One electron on the bare nuclei of H₃NO₂S₂ (SMILES NS(=O)(=O)S)

The 8 nuclei of H₃NO₂S₂ are fixed by this idealized Z-matrix, in bohr and degrees:
N1
S2 N1 3.15
O3 S2 2.75 N1 106
O4 S2 2.75 N1 106 O3 130
S5 S2 3.9 N1 105 O3 −115
H6 N1 1.95 S2 109 O3 −5
H7 N1 1.95 S2 109 O3 −125
H8 S5 2.55 S2 95 N1 180
One nonrelativistic electron in ℝ³ has H = −½Δ − Σ Zᵢ/rᵢ in atomic units. We enclose the deepest levels of this ion, H₃NO₂S₂⁵⁷⁺.

Bounds are rounded outwards (lower ones down, upper ones up). Percentages come from the printed numbers.

Near a nucleus Z, the other 7 attract by Φ + U₁ + U₂ + …, where the multipole Uₗ has the angular mean square (Mₗrˡ)²/(2l+1), so M₁ is the field. Its 1s level should be near e = −Z²/2 − Φ. Distances are shown rounded, but all sums use them unrounded.
S2: Φ = 7/3.15 + 2×8/2.75 + 16/3.9 + 2×1/4.21 + 1/4.84 ≈ 12.825, so e ≈ −140.825. The fields, 1.1 from O3, 1.1 from O4, 1.1 from S5, 0.71 from N1 and 3 more, combine to M₁ = 0.180; M₂ = 0.238 and M₃ = 0.317.
S5: Φ = 7/5.61 + 16/3.9 + 2×8/5.45 + 2×1/6.89 + 1/2.55 ≈ 8.970, so e ≈ −136.970. The fields, 1.1 from S2, 0.27 from O3, 0.27 from O4, 0.22 from N1 and 3 more, combine to M₁ = 1.74; M₂ = 0.335 and M₃ = 0.084.

Cutting space into disjoint balls and their exterior, with Neumann conditions, lowers every level. For a nucleus alone in a ball of radius d, the slopes of hydrogen's regular s and p solutions at Zd give floors, in units of Z²: S (d = 0.8) has its first two levels above −0.501×256 and −0.129×256; O (d = 0.6) has no level under −0.509×64; N (d = 0.7) has no level under −0.508×49; H (d = 0.5) has no level under −3.056. In S2's ball the others attract by at most Σ Z/(distance − 0.8) ≈ 7/2.35 + 2×8/1.95 + 16/3.1 + 2×1/3.41 + 1/4.04, which rounds up to 17.2. The exterior's potential is harmonic, so it is lowest on some ball's surface. For each ball, here are that attraction, the floors under its first two levels, and the floor under the potential on its surface.
ball | others | first | second | surface
N1 | 15.6 | −40.5 | – | −25.6
S2 | 17.2 | −145.5 | −50.3 | −37.2
O3, O4 | 15.0 | −47.6 | – | −28.4
S5 | 11.0 | −139.3 | −44.1 | −31.0
H8 (the worst H) | 15.8 | −18.9 | – | −17.8
So at most 2 levels lie under ρ = −50.3, set by S2's second level, and the ground energy is at least −145.5, against −1682 for the united atom. The balls tried give no ρ a full hartree above the 1s levels of N and O, so those aren't enclosed.

With that count, Temple's lower bound lies about σ²/(−50.3 − e) under the energy of a trial function with variance σ². A plain 1s has σ² ≈ M₁²/Z² + 9M₂²/2Z⁴ + 45M₃²/Z⁶. The factor 1 + Σ Uₗ(1/(lZ²) + r/((l+1)Z)), over l ≤ L, cancels those multipoles and gains about 9M₁²/4Z⁴ + 15M₂²/2Z⁶ + 525M₃²/8Z⁸.
S2: σ² ≈ 0.180²/256 + 0.238²/14564 + 0.317²/372827 ≈ 0.00013, and with every remainder bounded it is at most 0.00014, costing 0.00014/90.5 = 1.5×10⁻⁶. Polarizing gains 1.1×10⁻⁶ + 2.5×10⁻⁸ + 1.5×10⁻⁹, and leaves σ² ≤ 4.2×10⁻⁶, 2.8×10⁻⁷, 1.0×10⁻⁹ for L = 1, 2, 3.
S5: σ² ≈ 1.74²/256 + 0.335²/14564 + 0.084²/372827 ≈ 0.012, and with every remainder bounded it is at most 0.012, costing 0.012/86.7 = 0.00014. Polarizing gains 0.00010 + 5.0×10⁻⁸ + 1.1×10⁻¹⁰, and leaves σ² ≤ 8.8×10⁻⁶, 1.0×10⁻⁷, 7.8×10⁻⁸ for L = 1, 2, 3.

Lehmann's method treats the 2 functions together: if (H−λ)(H−ρ) is negative on the span of m of them, m levels lie between λ and ρ. Terms between sites are bounded by Cauchy–Schwarz. This and Ritz's upper bounds take 0.2 s of interval arithmetic. The table has each level's enclosure without polarization, its widths before rounding as L grows, and the best enclosure.
level | near | L=0 | widths at L=1, 2, 3 | best | width/Φ
1 | S2 | [−140.8245438, −140.8245423] | 5×10⁻⁸, 3×10⁻⁹, 2×10⁻¹¹ | [−140.824543441, −140.824543440] | 8×10⁻⁹%
2 | S5 | [−136.97029, −136.97014] | 1×10⁻⁷, 1×10⁻⁹, 8×10⁻¹⁰ | [−136.970250565, −136.970250563] | 2×10⁻⁸%

The S levels spread over at least 3.85, from S2 up to S5. To more digits S5's e is in [−136.9701468, −136.9701467], so level 2 lies between 0.000103 and 0.000104 below it. The balls' −145.5 was 3.3% too low.